Solvable potentials from below for a Coulomb potential with a 1/r⁴ core in three dimensions

(a) A particle in three dimensions has H = −∇² + V with V = 9/r⁴ − 20/r (ħ²/2m = 1). E₀ < E₁ < … are its levels among radial states. Bound the first levels from below, each by its own solvable potential, and enclose the spacing E₁ − E₀.
(b) As in (a), with V = 9/r⁴ − 60/r.

Bounds are rounded outwards (lower ones down, upper ones up). Percentages and bounds on E₁ − E₀ come from the rounded numbers as printed.

(a) Here ∇²ψ = ψ″ + 2ψ′/r, with weight r².

By the min–max principle, V ≥ V₀ + C everywhere puts each level at least C above the matching level of V₀. The best V₀ can differ for each n.

Level n = 0. The Kratzer potential V₀ = 63/(4r²) − 27/r has levels eₙ = −729/(2n + 9)². Since
  r⁴(V − V₀ + 4/5) = 4r⁴/5 + 7r³ − 63r²/4 + 9 = (r − 5/4)²(4r²/5 + 9r + 63/16) + (25/16)(r − 27/20)² ≥ 0
min–max gives E₀ ≥ −9 − 4/5 = −49/5.

Level n = 1. The Kratzer potential V₀ = 12/r² − 128/(5r) has levels eₙ = −4096/(25(n + 4)²). Since
  r⁴(V − V₀) = 28r³/5 − 12r² + 9 = (r − 3/2)²(28r/5 + 39/10) + (9/10)(r − 1/2)² ≥ 0
min–max gives E₁ ≥ −4096/625.

Level n = 2. With the same comparison to V₀ = 12/r² − 128/(5r), min–max gives E₂ ≥ −1024/225.

Upper bounds. The eigenvalues of H on any two-dimensional subspace, its Ritz values, lie above E₀ and E₁ in turn. Take φ = r⁵ e^(−3r) and the orthogonal χ = (r − 13/6)φ. Matrix elements are taken as (g, Hh) = ∫(g′h′ + Vgh). Averaging over the normalized φ², ⟨rⁿ⁺¹⟩/⟨rⁿ⟩ = (n + 13)/6, so ⟨1/r⁴⟩ = 6/55, ⟨1/r³⟩ = 9/55, ⟨1/r²⟩ = 3/11, ⟨1/r⟩ = 1/2, ⟨r⟩ = 13/6 and ⟨r²⟩ = 91/18. Then
  (φ, Hφ) = ⟨9 − 50/r + 25/r² + 9/r⁴⟩ = 9 − 25 + 75/11 + 54/55 = −41/5
  (φ, Hχ) = ⟨9r − 145/2 + 415/(3r) − 325/(6r²) + 9/r³ − 39/(2r⁴)⟩ = 39/2 − 145/2 + 415/6 − 325/22 + 81/55 − 117/55 = 122/165
  (χ, Hχ) = ⟨9r² − 95r + 3695/12 − 6565/(18r) + 4549/(36r²) − 39/r³ + 169/(4r⁴)⟩ = 91/2 − 1235/6 + 3695/12 − 6565/36 + 4549/132 − 351/55 + 507/110 = −827/396
  ‖χ‖² = ⟨r² − 13r/3 + 169/36⟩ = 91/18 − 169/18 + 169/36 = 13/36
The Ritz values solve (E + 41/5)(E + 827/143) = 59536/39325, so E₀ ≤ −4999/715 − √((864/715)² + 59536/39325) < −8.7 and E₁ ≤ −4999/715 + √((864/715)² + 59536/39325) < −5.2.

So −9.8 ≤ E₀ ≤ −8.7 and −6.6 ≤ E₁ ≤ −5.2, which gives 2.1 ≤ E₁ − E₀ ≤ 4.6. Numerically (not certified) the levels are −8.87, −5.31 and −3.52, so the lower bounds −9.8, −6.6 and −4.6 miss by 26%, 36% and 30% of the first spacing.

(b) Level n = 0. The Kratzer potential V₀ = 30/r² − 78/r has levels eₙ = −1521/(n + 6)². Since
  r⁴(V − V₀ + 10/3) = 10r⁴/3 + 18r³ − 30r² + 9 = (r − 9/10)²(10r²/3 + 24r + 12/5) + (81/10)(r − 14/15)² ≥ 0
min–max gives E₀ ≥ −169/4 − 10/3 = −547/12.

Level n = 1. The Kratzer potential V₀ = 30/r² − 80/r has levels eₙ = −1600/(n + 6)². Since
  r⁴(V − V₀ + 4/3) = 4r⁴/3 + 20r³ − 30r² + 9 = r(r − 9/10)²(4r/3 + 112/5) + (231/25)(r − 54/55)² + 639/6875 ≥ 0
min–max gives E₁ ≥ −1600/49 − 4/3 = −4996/147.

Level n = 2. With the same comparison to V₀ = 30/r² − 80/r, min–max gives E₂ ≥ −25 − 4/3 = −79/3.

Upper bounds. Take φ = r⁸ e^(−15r/2) and the orthogonal χ = (r − 19/15)φ. Averaging over the normalized φ², ⟨rⁿ⁺¹⟩/⟨rⁿ⟩ = (n + 19)/15, so ⟨1/r⁴⟩ = 375/544, ⟨1/r³⟩ = 375/544, ⟨1/r²⟩ = 25/34, ⟨1/r⟩ = 5/6, ⟨r⟩ = 19/15 and ⟨r²⟩ = 76/45. Then
  (φ, Hφ) = ⟨225/4 − 180/r + 64/r² + 9/r⁴⟩ = 225/4 − 150 + 800/17 + 3375/544 = −22025/544
  (φ, Hχ) = ⟨225r/4 − 1035/4 + 300/r − 1216/(15r²) + 9/r³ − 57/(5r⁴)⟩ = 285/4 − 1035/4 + 250 − 3040/51 + 3375/544 − 4275/544 = 505/408
  (χ, Hχ) = ⟨225r²/4 − 675r/2 + 2585/4 − 2356/(5r) + 25129/(225r²) − 114/(5r³) + 361/(25r⁴)⟩ = 95 − 855/2 + 2585/4 − 1178/3 + 25129/306 − 4275/272 + 5415/544 = −12527/4896
  ‖χ‖² = ⟨r² − 38r/15 + 361/225⟩ = 76/45 − 722/225 + 361/225 = 19/225
The Ritz values solve (E + 22025/544)(E + 313175/10336) = 6375625/351424, so E₀ ≤ −365825/10336 − √((26325/5168)² + 6375625/351424) < −42.0 and E₁ ≤ −365825/10336 + √((26325/5168)² + 6375625/351424) < −28.7.

So −45.6 ≤ E₀ ≤ −42.0 and −34.0 ≤ E₁ ≤ −28.7, which gives 8.0 ≤ E₁ − E₀ ≤ 16.9. Numerically (not certified) the levels are −42.44, −28.92 and −20.88, so the lower bounds −45.6, −34.0 and −26.4 miss by 23%, 38% and 41% of the first spacing.